The 1¹S → 2¹P oscillator strength of Si¹²⁺, enclosed

Si¹²⁺ has H = −½∇₁² − ½∇₂² − 14/r₁ − 14/r₂ + 1/r₁₂, in atomic units, in the continuum, with a fixed nucleus. ψ is its lowest ¹S state, 1¹S. ψ′ is the m = 0 member of the lowest odd ¹P level, ω higher. Bound T = |⟨ψ′|z₁ + z₂|ψ⟩| and f = 2ωT², using Hylleraas trial functions φ: exponentials times polynomials in r₁, r₂ and r₁₂, integrated in interval arithmetic. Bounds are rounded outwards. Widths are taken from the printed bounds; other table entries, intermediate steps and diagnostics use unrounded values.

As an exception, the bounds on f use the printed ones on T. The table's sines and the margin on T are rounded up, Temple's L and the floor β down, and the share of the total strength outwards.

Dropping the repulsion lowers every level, so the second ¹S level of Si¹²⁺ is above the bare 1s2s energy, β = −98(1 + 1/4) = −245/2 = −122.5. The 252-term function has the energy U = −187.407049979 and variance 0.0005105, so Temple gives L = U − 0.0005105/64.91 ≈ −187.40705785. φ = exp(−ζ(r₁ + r₂)), with ζ = 219/16, has E = −ζ² ≈ −187.347656, so by Eckart its angle to the 1¹S state has tan θ ≤ τ = √((E − L)/(β − E)) = √(0.059402/64.848) ≈ 0.03027.

Likewise the second ¹P level of Si¹²⁺ is above the bare 1s3p energy, β = −98(1 + 1/9) = −980/9 ≈ −108.89. The 286-term function has the energy U = −119.01697150 and variance 0.0002156, so Temple gives L = U − 0.0002156/10.13 ≈ −119.0169928. φ′ = z₂ exp(−14r₁ − 6.5r₂) + (1 ↔ 2) has E ≈ −119.0074120, so by Eckart its angle to the 2¹P state has tan θ′ ≤ τ′ = √((E − L)/(β − E)) = √(0.0095808/10.119) ≈ 0.0308.

So ω lies in [68.390057, 68.390087]. Let s and s′ be the sines of the two angles, and t the trial functions' matrix element. Replacing ψ′ by φ′ costs at most s′‖(z₁ + z₂)ψ‖, which is below s′/√ω by the Thomas–Reiche–Kuhn sum rule. Replacing ψ by φ then costs s times the rest of (z₁ + z₂)φ′ among the S states, at most D = √(⟨R²⟩/3 − t²) in φ′, where R is the sum of the two position vectors. For the pair above, t = 0.0736103 and D = √(0.197795/3 − 0.0736103²) ≈ 0.2460. So T is within 0.0308/8.270 + 0.0303×0.2460 ≈ 0.0112 of t cos θ cos θ′, in [0.0623, 0.0848].

terms | seconds | s | s′ | t | D | T | f
1/1 | 1.5 (mostly shared set-up) | 0.0303 | 0.0308 | 0.073610 | 0.246 | [0.0623, 0.0848] | [0.530, 0.984]
3/4 | 0.21 | 0.0133 | 0.0205 | 0.073258 | 0.247 | [0.0674, 0.0790] | [0.621, 0.854]
7/10 | 0.28 | 0.00359 | 0.0108 | 0.074415 | 0.247 | [0.0722, 0.0766] | [0.713, 0.803]
13/20 | 0.49 | 0.00171 | 0.00559 | 0.074234 | 0.247 | [0.0731, 0.0754] | [0.730, 0.778]
22/35 | 0.82 | 0.000933 | 0.00318 | 0.074283 | 0.247 | [0.0736, 0.0749] | [0.740, 0.768]
50/84 | 4.0 | 0.000376 | 0.00149 | 0.074272 | 0.247 | [0.07400, 0.07455] | [0.749, 0.761]
95/165 | 10 | 0.000353 | 0.00146 | 0.074272 | 0.247 | [0.07400, 0.07454] | [0.749, 0.760]
252/286 | 40 | 0.000349 | 0.00145 | 0.074272 | 0.247 | [0.07401, 0.07454] | [0.749, 0.760]

The last f is 1.5% of its middle wide, with 67% of the error from the P state, which is 10.1 below its β. The line holds 37.4 to 38.0% of the total strength of 2. Without the repulsion, T would be 256/(243×14) = 0.07525, so the repulsion multiplies it by [0.9835, 0.9906].